Casimir bounds for Mn₈ as a doubly bridged double cubane

Sites 1, 2, 7, 8 are Mn⁴⁺ (s = 3/2); sites 3, 4, 5, 6 are Mn³⁺ (s = 2). H = Σ J Sᵢ·Sⱼ over 14 bonds (model values, cm⁻¹):
J = 60 on 1–3, 1–4, 2–3, 2–4, 5–7, 5–8, 6–7, 6–8
J = 40 on 1–2, 7–8
J = 10 on 3–6, 4–5
J = 6 on 3–4, 5–6
Bound E₀, the lowest of its 160,000 energies, by splitting H into solvable pieces.

Bounds are rounded outwards (lower ones down, upper ones up). Gaps, the slack and its shares come from the printed numbers.

If H is a sum of pieces, E₀ is at least the sum of their lowest eigenvalues. S(A) sums the spins on the sites A, so S(A)² = Σ s(s+1) + 2Σ Sᵢ·Sⱼ. Two such spins of sizes a and b, coupled to c (written a ⊗ b → c), have S(A)·S(B) = [c(c+1) − a(a+1) − b(b+1)]/2. Images are under the 16 symmetries generated by (7 8), (3 4)(5 6), (1 2) and (1 7)(2 8)(3 5)(4 6).

Minimizing each bond, E₀ ≥ −2×40×(3/2)×(3/2 + 1) − 8×60×(3/2)×(2 + 1) − 2×6×2×(2 + 1) − 2×10×2×(2 + 1) = −2652. That would need S₃·S(1,2,4,6) = −2×4.5 − 2×6 = −21, below its minimum −16.

A star is a site with some of its neighbours. A linear program shares the couplings among stars:
  3 S₃·S(1,2,4,6) ≥ −3×2×(7 + 1) = −48; likewise S₄·S(1,2,3,5), S₅·S(4,6,7,8) and S₆·S(3,5,7,8)
  20 S₁·S(2,3,4) ≥ −20×(3/2)×(11/2 + 1) = −195; likewise S₂·S(1,3,4), S₇·S(5,6,8) and S₈·S(5,6,7)
  2 S₃·S(1,2,6) ≥ −2×2×(5 + 1) = −24; likewise S₄·S(1,2,5), S₅·S(4,7,8) and S₆·S(3,7,8)
  35 S₁·S(3,4) ≥ −35×(3/2)×(4 + 1) = −262.5; likewise S₂·S(3,4), S₇·S(5,6) and S₈·S(5,6)
Pairs in several pieces get their full J: 2×20 = 40 on 1–2; 35 + 20 + 3 + 2 = 60 on 1–3; 2×3 = 6 on 3–4; 2×3 + 2×2 = 10 on 3–6 (and pairs equivalent by symmetry). So E₀ ≥ −4×48 − 4×195 − 4×24 − 4×262.5 = −2118. No weights do better: ⟨Sᵢ·Sⱼ⟩ = −2.25 on 1–2, 7–8; −3.75 on 1–3, 1–4, 2–3, 2–4, 5–7, 5–8, 6–7, 6–8; −4 on 3–4, 5–6; −4.5 on 3–6, 4–5 obeys all such inequalities at this energy. But it makes S(1,2,3,4)² = 19.5 + 2×(−2.25 − 4×3.75 − 4) = −23, below its minimum 0.

Adding triangles and tetrahedra:
  20 S(1,2,3,4)² ≥ 0; likewise S(5,6,7,8)²
  5 S₃·S(1,2,6) ≥ −5×2×(5 + 1) = −60; likewise S₄·S(1,2,5), S₅·S(4,7,8) and S₆·S(3,7,8)
  15 S₁·S(3,4) ≥ −15×(3/2)×(4 + 1) = −112.5; likewise S₂·S(3,4), S₇·S(5,6) and S₈·S(5,6)
  −34 S₃·S₄ ≥ −34×2×2 = −136; likewise S₅·S₆
Pairs in several pieces get their full J: 40 + 15 + 5 = 60 on 1–3; 40 − 34 = 6 on 3–4; 2×5 = 10 on 3–6 (and pairs equivalent by symmetry). Subtract the squares' s(s+1) terms, 80×3.75 + 80×6 = 780. So E₀ ≥ −4×60 − 4×112.5 − 2×136 − 780 = −1742. Bicliques such as S(1,2)·S(3,4) gain nothing.

S(A)², S(B)² and S(A)·S(B) commute, so mixed pieces are solvable too, bonded or not:
  55 S(1,2)·S(3,4) + 20 S(1,2)² + 3 S(3,4)² is least at 3 ⊗ 4 → 1: 55×(−15) + 20×12 + 3×20 = −525 [2 images]
  5 S₃·S(1,2,6) ≥ −5×2×(5 + 1) = −60; likewise S₄·S(1,2,5), S₅·S(4,7,8) and S₆·S(3,7,8)
Pairs in several pieces get their full J: 55 + 5 = 60 on 1–3; 2×5 = 10 on 3–6 (and pairs equivalent by symmetry). Subtract the squares' s(s+1) terms, 80×3.75 + 12×6 = 372. So E₀ ≥ −2×525 − 4×60 − 372 = −1662.

Any state's mean energy bounds E₀ from above. A collinear state with 3, 4, 7, 8 down frustrates 1–2, 3–4, 5–6, 7–8 and gives −8×180 − 2×40 + 2×24 + 2×90 = −1292. In a coupled state Sᵢ acts as gᵢS(A) (projection theorem), with g = 1 at first. Joining A to B adds the energy K times the product S(A)·S(B), where K = Σ J gᵢgⱼ over the bonds between them:
  Align S(1,2) to 3: g = 1/2, inner bonds 40×2.25 = 90.
  Align S(3,4) to 4: g = 1/2, inner bonds 6×4 = 24.
  Align S(5,6) to 4: g = 1/2, inner bonds 6×4 = 24.
  Align S(7,8) to 3: g = 1/2, inner bonds 40×2.25 = 90.
  S(5,6) with S(7,8), 4 ⊗ 3 → 1: product (2 − 20 − 12)/2 = −15, K = 4×60×(1/2)×(1/2) = 60, energy −900; g scales by (20 − 15)/2 = 5/2 and −3/2.
  S(1,2) with S(5,6,7,8), 3 ⊗ 1 → 4: product (20 − 12 − 2)/2 = 3, K = 0, energy 0; g scales by (12 + 3)/20 = 3/4 and 1/4.
  S(1,2,5,6,7,8) with S(3,4), 4 ⊗ 4 → 0: product (0 − 20 − 20)/2 = −20, K = 4×60×(3/8)×(1/2) + 2×10×(5/16)×(1/2) = 48.125, energy −962.5.
So E₀ ≤ 2×90 + 2×24 − 900 − 962.5 = −1634.5, with S = 0.

method | certified E₀ | relative gap to −1638.60
14 bonds | ≥ −2652.0 | 62%
+ 60 stars | ≥ −2118.0 | 29%
+ 10 triangles and tetrahedra | ≥ −1742.0 | 6.3%
+ 7 bicliques | ≥ −1742.0 | 6.3%
6 pieces as above | ≥ −1662.0 | 1.4%
SDP, ⟨O†O⟩ ≥ 0 for O linear in the spins (7 moments, <0.1 s) | ≥ −2024.9 | 24%
SDP, O quadratic (67 moments, <0.1 s) | ≥ −1639.26 | 0.040%
collinear | ≤ −1292.0 | 21%
coupled | ≤ −1634.5 | 0.25%
matrix-product state (19 multiplets kept, S = 0, 0.7 s) | ≤ −1638.60 | 0

Uncertified ⟨Sᵢ·Sⱼ⟩, averaged over images, in the matrix-product state (coupled state in brackets): 2.25 (2.25) on 1–2, −3.74 (−3.75) on 1–3, 3.99 (4.00) on 3–4, −3.52 (−3.13) on 3–6. The last split's slack, −1638.6 + 1662 = 23.4, divides among its pieces by how far their means in that state (from unrounded correlations) exceed their minima:
piece | mean | minimum | share with images
5 S₃·S(1,2,6) | −55.01 | −60 | 85%
55 S(1,2)·S(3,4) + 20 S(1,2)² + 3 S(3,4)² | −523.27 | −525 | 15%